Gap of a deformed AKLT model on a decorated dice lattice

Put a spin 3/2 on each vertex of degree 3 and a spin 3 on each vertex of degree 6 of the dice lattice (the hubs), and 4 spins 1 along each edge. Ω is the valence-bond state with one spin-½ singlet on each bond, and with its amplitudes multiplied by √6/2 for each spin 1 in the state Sᶻ = 0. H sums, over neighbouring pairs, the projector on their states that never occur in Ω, which is its unique ground state. Bound the gap Δ on all large tori.

All bounds and ranges are rounded outwards (lower limits down, upper ones up). The percentage width comes from the printed bounds.

A star is a hub with ℓ sites on each leg. Its zero-energy states are labelled by a free spin ½ at the end of each leg. Their Gram matrix is the hub's symmetrizer, with each site multiplying its leg's σᶻ by −1/7 and σˣ, σʸ by −3/7. Normalized to mean 1, it has the eigenvalues
degree 3, ℓ = 1: 128/147 (×4), 50/49 (×2), 26/21 (×2)
degree 3, ℓ = 2: 7040/7203 (×4), 2402/2401 (×2), 7526/7203 (×2)
degree 6, ℓ = 1: 0.6665 (×5), 0.7663 (×18), 0.8433 (×9), 1.661 (×2), 2.081 (×2), 2.237 (×1), and others in between
degree 6, ℓ = 2: 0.9339 (×5), 0.9555 (×18), 0.9765 (×9), 1.113 (×2), 1.183 (×2), 1.207 (×1), and others in between

Neighbouring stars share 2ℓ − 4 sites. Let δ be the cosine of the least nonzero angle between their zero-energy spaces, which such Gram matrices determine. The projectors P on the stars' excited states obey {P,P′} ≥ −δ(tP + P′/t) for any t > 0, and other pairs commute. So ΣP has a gap of at least 1 − (3√2)δ:
ℓ | shared sites b | (3/7)ᵇ, for comparison | δ ≤ | 1 − (3√2)δ ≥ | seconds, including any work on the star's gap below
3 | 2 | 0.184 | 0.184 | 0.219 | 4
4 | 4 | 0.0337 | 0.0338 | 0.856 | 3

The star with ℓ = 1 can be diagonalized. Its lowest sectors:
degree | Sᶻ | states | zero modes | next level ≥
3 | 1/2 | 22 | 3 | 0.2043
3 | 3/2 | 17 | 1 | 0.263
3 | 5/2 | 10 | 0 | 0.3982
3 | 7/2 | 4 | 0 | 1.3846
6 | 0 | 673 | 20 | 0.0308
6 | 1 | 644 | 15 | 0.0339
6 | 2 | 560 | 6 | 0.0454
6 | 3 | 435 | 1 | 0.0754
6 | 4 | 294 | 0 | 0.1525
6 | 5 | 168 | 0 | 0.588
Longer legs are glued on one at a time, each sharing one site with the star. Parts with gaps e and e′, whose zero-energy spaces meet at cosine d, have a joint gap of at least [e + e′ − √((e − e′)² + 4ee′d²)]/2. A star's terms add up to at least eP, and no bond lies in more than two stars, so H ≥ (e/2)ΣP.
For ℓ = 3, a leg has e′ ≥ 0.4999. At degree 3 the steps have d ≤ 0.484, 0.463, 0.438 and leave e ≥ 0.138, 0.1, 0.0773. At degree 6 the steps have d ≤ 0.537, 0.526, 0.512, 0.493, 0.47, 0.446 and leave e ≥ 0.0215, 0.0153, 0.0111, 0.00835, 0.00648, 0.00517. So Δ ≥ 0.00517 × 0.219/2 ≥ 0.000566.
For ℓ = 4, a leg has e′ ≥ 0.391. At degree 3 the steps have d ≤ 0.474, 0.447, 0.43 and leave e ≥ 0.134, 0.0982, 0.0756. At degree 6 the steps have d ≤ 0.516, 0.506, 0.495, 0.476, 0.45, 0.432 and leave e ≥ 0.0221, 0.0161, 0.012, 0.00921, 0.0073, 0.00591. So Δ ≥ 0.00591 × 0.856/2 ≥ 0.00252.

Upper bound. Act on Ω with Σ(−1)ⁱuᵢOᵢ over the spins 1 of one edge, which by symmetry gives a state orthogonal to it. On that edge and its two hubs, Ω is an unknown mixture within 18 zero-energy states, so the trial energy lies between the extreme eigenvalues of a problem of that size:
O | u | trial energy
Sᶻ | 1, 1, 1, 1 | 0.574 to 0.667
Sᶻ | 2, −2, 2, −5 | 0.374 to 0.738
S⁺ | 1, 1, 1, 1 | 0.297 to 0.395
S⁺ | 4, 4, 3, 5 | 0.294 to 0.398

So the model is gapped, with 0.00252 ≤ Δ ≤ 0.395, a width of 99% of the upper bound.